Which solvable potential comes closest to a potential that changes its power in two dimensions?

In the continuum in two dimensions, H = −∇² + V(r) (ħ = 1, mass ½), with V(r) = 0.5r√(1 + r). With n radial nodes, bound the levels (n = 0, m = 0), (n = 1, m = 0), (n = 0, |m| = 2) and (n = 1, |m| = 1) by pointwise comparison with solvable potentials. Errors, in brackets, are relative to the kinetic energy.

Bounds are rounded outwards (lower ones down, upper ones up). Errors and the gap come from the printed numbers.

Let U be V plus the centrifugal term. If U − W ≥ c everywhere, min–max puts each level above c plus W's level, and U − W ≤ c puts it below. Each c is proved in interval arithmetic, for rounded parameters. Only some of the forms tried are listed. On each side the last is the best, leaving aside any that barely improves on a simpler one. Errors are measured from the middle of the node count's interval.

For n = 0, m = 0, U = 0.5r√(1 + r) − 0.25/r², and a validated node count gives 1.4870 < E < 1.4871, with a kinetic energy near 0.584.
- The Pöschl–Teller form, W = α²s(s − 1)/sinh²(αr) − α²b(b + 1) sech²(αr), has the level −α²(b − s − 2n)² if b > s + 2n. With α = 0.5, s = 0.5 and b = 2.96: W = −0.0625/sinh²(0.5r) − 2.9304 sech²(0.5r) and U − W ≥ 2.9089, tightest at r ≈ 0 and 1.7. Adding −(0.5·2.46)² ≈ −1.5129 gives E ≥ 1.396 (16%).
- The oscillator form, W = s(s − 1)/r² + b²r², has the level b(4n + 2s + 1). With s = 0.5 and b = 0.613: W = −0.25/r² + 0.375769r² and U − W ≤ 0.3508, tightest at r ≈ 1.3. Adding 0.613·2 ≈ 1.2260 gives E ≤ 1.577 (15%).
- From above, the search found no gain from moving s away from 0.5 in the oscillator form.
The gap is 31%. This is how far the two best curves lie from U:
r | 0.18 | 0.51 | 1.1 | 1.8 | 2.6
probability inside r | 2% | 15% | 52% | 85% | 98%
Pöschl–Teller, below | 0.075 | 0.132 | 0.065 | 0.006 | 0.297
oscillator, above | 0.265 | 0.135 | 0.008 | 0.062 | 0.424

For n = 1, m = 0, U = 0.5r√(1 + r) − 0.25/r², and a validated node count gives 3.6100 < E < 3.6101, with a kinetic energy near 1.46.
- Pöschl–Teller, with α = 0.27, s = 0.5 and b = 9.09: W = −0.018225/sinh²(0.27r) − 6.68624949 sech²(0.27r) and U − W ≥ 6.6801, tightest at r ≈ 0 and 2.9. Adding −(0.27·6.59)² ≈ −3.1659 gives E ≥ 3.514 (6.6%).
- Oscillator, with s = 0.5 and b = 0.508: W = −0.25/r² + 0.258064r² and U − W ≤ 0.727, tightest at r ≈ 2.4. Adding 0.508·6 ≈ 3.048 gives E ≤ 3.78 (12%).

For n = 0, |m| = 2, U = 0.5r√(1 + r) + 3.75/r², and a validated node count gives 3.7019 < E < 3.7020, with a kinetic energy near 1.50.
- The Coulomb form, W = s(s − 1)/r² − b/r, has the level −b²/(2n + 2s)². With s = 2.5 and b = 5.72: W = 3.75/r² − 5.72/r and U − W ≥ 4.567, tightest at r ≈ 2.2. Adding −(5.72/5)² ≈ −1.309 gives E ≥ 3.25 (30%).
- Pöschl–Teller, with α = 0.17, s = 2.43 and b = 18.9: W = 0.10042461/sinh²(0.17r) − 10.869579 sech²(0.17r) and U − W ≥ 11.5314, tightest at r ≈ 3.0. Adding −(0.17·16.47)² ≈ −7.83944 gives E ≥ 3.691 (0.73%).
- Oscillator, with s = 2.5 and b = 0.509: W = 3.75/r² + 0.259081r² and U − W ≤ 0.7205, tightest at r ≈ 2.4. Adding 0.509·6 ≈ 3.0540 gives E ≤ 3.775 (4.9%).
- The trigonometric Rosen–Morse form, W = s(s − 1)α²/sin²(αr) − bα cot(αr), has the level −b²/(2n + 2s)² + α²(n + s)² inside a wall at π/α. With α = 0.48, s = 3.23 and b = 5.56: W = 1.65954816/sin²(0.48r) − 2.6688 cot(0.48r) and U − W ≤ 2.0797, tightest at r ≈ 1.6 and 3.0. Adding 1.5504² − (5.56/6.46)² ≈ 1.6630 gives E ≤ 3.743 (2.7%).

For n = 1, |m| = 1, U = 0.5r√(1 + r) + 0.75/r², and a validated node count gives 4.5910 < E < 4.5911, with a kinetic energy near 1.87.
- Pöschl–Teller, with α = 0.17, s = 1.44 and b = 19.3: W = 0.01831104/sinh²(0.17r) − 11.322731 sech²(0.17r) and U − W ≥ 11.8277, tightest at r ≈ 0.96 and 3.5. Adding −(0.17·15.86)² ≈ −7.2695 gives E ≥ 4.558 (1.8%).
- Trigonometric Rosen–Morse, with α = 0.52, s = 2.17 and b = 4.19: W = 0.68651856/sin²(0.52r) − 2.1788 cot(0.52r) and U − W ≤ 2.49, tightest at r ≈ 0.94 and 3.6. Adding 1.6484² − (4.19/6.34)² ≈ 2.2805 gives E ≤ 4.78 (10%).
- Oscillator, with s = 1.5 and b = 0.483: W = 0.75/r² + 0.233289r² and U − W ≤ 0.902, tightest at r ≈ 2.9. Adding 0.483·8 ≈ 3.864 gives E ≤ 4.77 (9.6%).

By these comparisons, the step from (n = 1, m = 0) up to (n = 0, |m| = 2) is between −0.09 and 0.23, which leaves their order open.